Casimir bounds for Fe₄Cr as an edge-capped square

Sites 1, 2, 3, 4 are Fe³⁺ (s = 5/2); site 5 is Cr³⁺ (s = 3/2). H = Σ J Sᵢ·Sⱼ over 6 bonds (model values, cm⁻¹):
J = 10 on 1–2, 1–4, 1–5, 2–3, 2–5, 3–4
Bound E₀, the lowest of its 5184 energies, by splitting H into solvable pieces.

Bounds are rounded outwards (lower ones down, upper ones up). Gaps, the slack and its shares come from the printed numbers.

If H is a sum of pieces, E₀ is at least the sum of their lowest eigenvalues. S(A) sums the spins on the sites A, so S(A)² = Σ s(s+1) + 2Σ Sᵢ·Sⱼ. Two such spins of sizes a and b, coupled to c (written a ⊗ b → c), have S(A)·S(B) = [c(c+1) − a(a+1) − b(b+1)]/2. Images are under (1 2)(3 4).

Minimizing each bond, E₀ ≥ −4×10×(5/2)×(5/2 + 1) − 2×10×(3/2)×(5/2 + 1) = −455. That would need S₁·S(2,4,5) = −2×8.75 − 5.25 = −22.75, below its minimum −18.75.

A star is a site with some of its neighbours. A linear program shares the couplings among stars:
  5 S₁·S(2,4,5) ≥ −5×(5/2)×(13/2 + 1) = −93.75; likewise S₂·S(1,3,5)
  5 S₃·S(2,4) ≥ −5×(5/2)×(5 + 1) = −75; likewise S₄·S(1,3)
  5 S₅·S(1,2) ≥ −5×(3/2)×(5 + 1) = −45
Pairs in several pieces get their full J: 2×5 = 10 on 1–2, 1–4, 1–5, 3–4 (and pairs equivalent by symmetry). So E₀ ≥ −2×93.75 − 2×75 − 45 = −382.5. No weights do better: ⟨Sᵢ·Sⱼ⟩ = −8 on 1–2; −6.25 on 1–4, 2–3; −4.5 on 1–5, 2–5; −8.75 on 3–4 obeys all such inequalities at this energy. But it makes S(1,2,5)² = 21.25 + 2×(−8 − 2×4.5) = −12.75, below its minimum 0.75.

Adding triangles:
  5 S(1,2,5)² ≥ 5×(1/2)×(3/2) = 3.75
  5 S₃·S(2,4) ≥ −5×(5/2)×(5 + 1) = −75; likewise S₄·S(1,3)
  5 S₁·S₄ ≥ −5×(5/2)×(5/2 + 1) = −43.75; likewise S₂·S₃
Pairs in several pieces get their full J: 2×5 = 10 on 1–4, 3–4 (and pairs equivalent by symmetry). Subtract the squares' s(s+1) terms, 10×8.75 + 5×3.75 = 106.25. So E₀ ≥ 3.75 − 2×75 − 2×43.75 − 106.25 = −340. Bicliques such as S(1,3)·S(2,4) gain nothing.

S(A)², S(B)² and S(A)·S(B) commute, so mixed pieces are solvable too, bonded or not:
  0.5 S(1…5)² ≥ 0.5×(1/2)×(3/2) = 0.375
  4.5 S₁·S(2,4,5) + S(2,4,5)² is least at 5/2 ⊗ 11/2 → 3: 4.5×(−16.25) + 35.75 = −37.375 [2 images]
  −3 S₃·S(1,5) + 1.25 S(1,5)² is least at 5/2 ⊗ 3 → 11/2: −3×7.5 + 1.25×12 = −7.5 [2 images]
  4.5 S₃·S(2,4) ≥ −4.5×(5/2)×(5 + 1) = −67.5; likewise S₄·S(1,3)
Pairs in several pieces get their full J: 2×4.5 + 1 = 10 on 1–2, 1–4, 3–4; 2 + 1 − 3 = 0 on 1–3, 3–5; 4.5 + 2.5 + 2 + 1 = 10 on 1–5 (and pairs equivalent by symmetry). Subtract the squares' s(s+1) terms, 8.5×8.75 + 5×3.75 = 93.125. So E₀ ≥ 0.375 − 2×37.375 − 2×7.5 − 2×67.5 − 93.125 = −317.5.

Any state's mean energy bounds E₀ from above. A collinear state with 2, 4 down frustrates 1–5 and gives −4×62.5 − 37.5 + 37.5 = −250. In a coupled state Sᵢ acts as gᵢS(A) (projection theorem), with g = 1 at first. Joining A to B adds the energy K times the product S(A)·S(B), where K = Σ J gᵢgⱼ over the bonds between them:
  Align S(2,4) to 5: g = 1/2.
  S(2,4) with S₃, 5 ⊗ 5/2 → 5/2: product (8.75 − 30 − 8.75)/2 = −15, K = 2×10×(1/2) = 10, energy −150; g scales by (30 − 15)/8.75 = 12/7 and −5/7.
  S₁ with S(2,3,4), 5/2 ⊗ 5/2 → 1: product (2 − 8.75 − 8.75)/2 = −7.75, K = 2×10×(6/7) = 120/7, energy −930/7; g scales by 1/2 and 1/2.
  S(1,2,3,4) with S₅, 1 ⊗ 3/2 → 1/2: product (0.75 − 2 − 3.75)/2 = −2.5, K = 10×(1/2) + 10×(3/7) = 65/7, energy −325/14.
So E₀ ≤ −150 − 930/7 − 325/14 = −4285/14, with S = 1/2.

method | certified E₀ | relative gap to −311.89
6 bonds | ≥ −455.00 | 46%
+ 11 stars | ≥ −382.50 | 23%
+ 1 triangle | ≥ −340.00 | 9.0%
+ 1 biclique | ≥ −340.00 | 9.0%
7 pieces as above | ≥ −317.50 | 1.8%
best mixed pieces found (<0.1 s) | ≥ −317.28 | 1.7%
SDP, ⟨O†O⟩ ≥ 0 for O linear in the spins (6 moments, <0.1 s) | ≥ −364.00 | 17%
SDP, O quadratic (37 moments, <0.1 s) | ≥ −312.91 | 0.33%
collinear | ≤ −250.00 | 20%
coupled | ≤ −306.07 | 1.9%
diagonalization (blocks ≤ 90, <0.1 s) | −311.90 to −311.89 | 0

Uncertified ⟨Sᵢ·Sⱼ⟩, averaged over images, in the ground state (coupled state in brackets): −6.16 (−6.64) on 1–2, −7.26 (−7.07) on 1–4, −1.52 (−1.16) on 1–5, −7.46 (−7.50) on 3–4. The last split's slack, −311.89 + 317.5 = 5.61, divides among its pieces by how far their means in that state (from unrounded correlations) exceed their minima:
piece | mean | minimum | share with images
4.5 S₃·S(2,4) | −66.25 | −67.5 | 45%
−3 S₃·S(1,5) + 1.25 S(1,5)² | −6.47 | −7.5 | 37%
4.5 S₁·S(2,4,5) + S(2,4,5)² | −36.85 | −37.375 | 19%
0.5 S(1…5)² | 0.375 | 0.375 | 0%
Rounding makes the shares total 101%.

Diagonalization finds S = 1/2 for the ground state. It puts other total spins, led by 3/2, above −306.28, so at least 5.61 cm⁻¹ higher.